Superlattice of three kinds of layer, with ε₁, ε₂, ε₃, ε₄, ε₅, ε₆ and ε₇

An infinite stack has layers of kinds A, B and C. A bracket is 1 if the layers that end at i match it, forwards or backwards, and 0 otherwise, where a dot matches any layer. The energy is the sum over i of w = ε₁[B] + ε₂[C] + ε₃[AB] + ε₄[AC] + ε₅[BC] + ε₆[ACB] + ε₇[BAC]. Bound the least energy per layer, E₀, over all sequences, for (ε₁, ε₂, ε₃, ε₄, ε₅, ε₆, ε₇) = (1, 5, −4, −3, 4, −1, −6), (−4, −3, 3, −3, −1, 2, 2) and (2, −1, −2, −1, −1, −2, −1).

A sequence is a walk v → v′ on 9 states, the last two symbols, and w(x) is the cost of appending x. For any function u, u(v′) − u(v) telescopes, so E₀ ≥ min [w + u(v′) − u(v)] over all steps. Any cycle's mean cost is an upper bound, and the best u reaches the minimum mean cycle.

For (1, 5, −4, −3, 4, −1, −6), no step is cheaper than appending B to CA, so E₀ ≥ 1 − 4 − 6 = −9. Howard's policy iteration chooses one step p from each state, at first the cheapest. It keeps the best cycle, reroutes the states that miss it, and solves u(v) = w − (cycle mean) + u(v′) along p. The next round takes the steps of least w + u(v′). The table gives each round's p, after rerouting, and its u.

v | w(A) | w(B) | w(C) | p₁ | u₁
AA | 0 | −3 | 2 | B | 2
AB | −4 | 1 | 9 | A | 0
AC | −3 | 4 | 5 | A | −2
BA | 0 | −3 | −4 | C | −1
BB | −4 | 1 | 9 | A | 0
BC | −4 | 5 | 5 | A | −3
CA | 0 | −9 | 2 | B | −4
CB | −4 | 1 | 9 | A | 0
CC | −3 | 5 | 5 | A | −2

Round 1: repeating (ACAB) gives E₀ ≤ −5. Take u = u₁. Then no excess Δ = w + u(v′) − u(v) + 5 is negative:

v | u | Δ(A) | Δ(B) | Δ(C)
AA | 2 | 5 | 0 | 3
AB | 0 | 0 | 6 | 11
AC | −2 | 0 | 11 | 10
BA | −1 | 8 | 3 | 0
BB | 0 | 0 | 6 | 11
BC | −3 | 0 | 13 | 11
CA | −4 | 11 | 0 | 9
CB | 0 | 0 | 6 | 11
CC | −2 | 0 | 12 | 10

Δ vanishes along AC → CA → AB → BA → AC, which repeats (ABAC), so E₀ = (ε₁ + ε₂ + 2ε₃ + 2ε₄ + 2ε₇)/4 = −5. No other cycle ties. A cheapest fault, …(ABAC) ABABAC (ABAC)…, pays 3 on BA → AB. Now vary ε₅ alone. As E₀ is concave, certificates at the crossings and limits (not shown) prove the whole table.

a ground state | E₀ | range
(BC) | 3 + ε₅ | ε₅ ≤ −17/2
(ABC) | (ε₅ − 8)/3 | −17/2 ≤ ε₅ ≤ −7
(ABAC) | −5 | ε₅ ≥ −7

For (−4, −3, 3, −3, −1, 2, 2), no step is cheaper than appending C to AA, so E₀ ≥ −3 − 3 = −6.

v | w(A) | w(B) | w(C) | p₁ | u₁ | p₂ | u₂
AA | 0 | −1 | −6 | C | −3/2 | C | −3/2
AB | 3 | −4 | −4 | C | 2 | C | 2
AC | −3 | −3 | −3 | A | 0 | A | 0
BA | 0 | −1 | −4 | C | 1/2 | C | 1/2
BB | 3 | −4 | −4 | C | 2 | C | 2
BC | −1 | −5 | −3 | C | 3/2 | C | 3/2
CA | 0 | 1 | −6 | C | −3/2 | C | −3/2
CB | 3 | −4 | −4 | B | 5/2 | C | 2
CC | −3 | −5 | −3 | A | 0 | A | 0

Gaps are relative to the full range of the energy per layer, from the minimum to the maximum mean cycle, 11/2.
Round 1: repeating (AC) gives E₀ ≤ −9/2. The worst step, CB → BC, gives E₀ ≥ −4 + 3/2 − 5/2 = −5, a gap of 9.1%.
Round 2: repeating (AC) gives E₀ ≤ −9/2. Take u = u₂. Then no excess Δ = w + u(v′) − u(v) + 9/2 is negative:

v | u | Δ(A) | Δ(B) | Δ(C)
AA | −3/2 | 9/2 | 7 | 0
AB | 2 | 6 | 1/2 | 0
AC | 0 | 0 | 7/2 | 3/2
BA | 1/2 | 5/2 | 5 | 0
BB | 2 | 6 | 1/2 | 0
BC | 3/2 | 1/2 | 0 | 0
CA | −3/2 | 9/2 | 9 | 0
CB | 2 | 6 | 1/2 | 0
CC | 0 | 0 | 3/2 | 3/2

Δ vanishes along AC → CA → AC, which repeats (AC), so E₀ = (ε₂ + 2ε₄)/2 = −9/2. The only other such cycle, (BC), shares no state with it, so there is no residual entropy. Now vary ε₂ alone.

a ground state | E₀ | range
(C) | ε₂ | ε₂ ≤ −6
(AC) | (ε₂ − 6)/2 | −6 ≤ ε₂ ≤ −2
(B) | −4 | ε₂ ≥ −2

For (2, −1, −2, −1, −1, −2, −1), no step is cheaper than appending C to BA, so E₀ ≥ −1 − 1 − 1 = −3.

v | w(A) | w(B) | w(C) | p₁ | u₁ | p₂ | u₂
AA | 0 | 0 | −2 | C | −1/2 | C | 1
AB | −2 | 2 | −2 | A | −2 | C | 0
AC | −1 | −1 | −1 | A | 0 | B | 1
BA | 0 | 0 | −3 | C | −3/2 | C | 0
BB | −2 | 2 | −2 | A | −2 | C | 0
BC | −3 | 1 | −1 | A | −2 | A | 0
CA | 0 | −1 | −2 | C | −1/2 | B | 1
CB | −2 | 2 | −2 | A | −2 | C | 0
CC | −1 | 1 | −1 | A | 0 | A | 2

Gaps are relative to the full range, 4.
Round 1: repeating (AC) gives E₀ ≤ −3/2. The worst step, AC → CB, gives E₀ ≥ −1 − 2 = −3, a gap of 38%.
Round 2: repeating (CAB) gives E₀ ≤ −2. Take u = u₂. Then no excess Δ = w + u(v′) − u(v) + 2 is negative:

v | u | Δ(A) | Δ(B) | Δ(C)
AA | 1 | 2 | 1 | 0
AB | 0 | 0 | 4 | 0
AC | 1 | 1 | 0 | 2
BA | 0 | 3 | 2 | 0
BB | 0 | 0 | 4 | 0
BC | 0 | 0 | 3 | 3
CA | 1 | 2 | 0 | 0
CB | 0 | 0 | 4 | 0
CC | 2 | 0 | 1 | 1

Δ vanishes along BC → CA → AB → BC, which repeats (ABC), so E₀ = (ε₁ + ε₂ + ε₃ + ε₄ + ε₅ + ε₆ + ε₇)/3 = −2. Other cycles, such as (ACB), (ACBC) and (ABACBC), have no excess either. In all, 9 steps on 6 states lie on such cycles. The largest eigenvalue of their adjacency matrix is the root 1.3953 of x⁴ − 2x − 1, whose logarithm, 0.333, is the residual entropy per layer. Now vary ε₅ alone.

a ground state | E₀ | range
(BC) | (1 + 2ε₅)/2 | ε₅ ≤ −4
(ACBC) | (ε₅ − 3)/2 | −4 ≤ ε₅ ≤ −1
(ABC) | (ε₅ − 5)/3 | −1 ≤ ε₅ ≤ −1/4
(ABAC) | −7/4 | ε₅ ≥ −1/4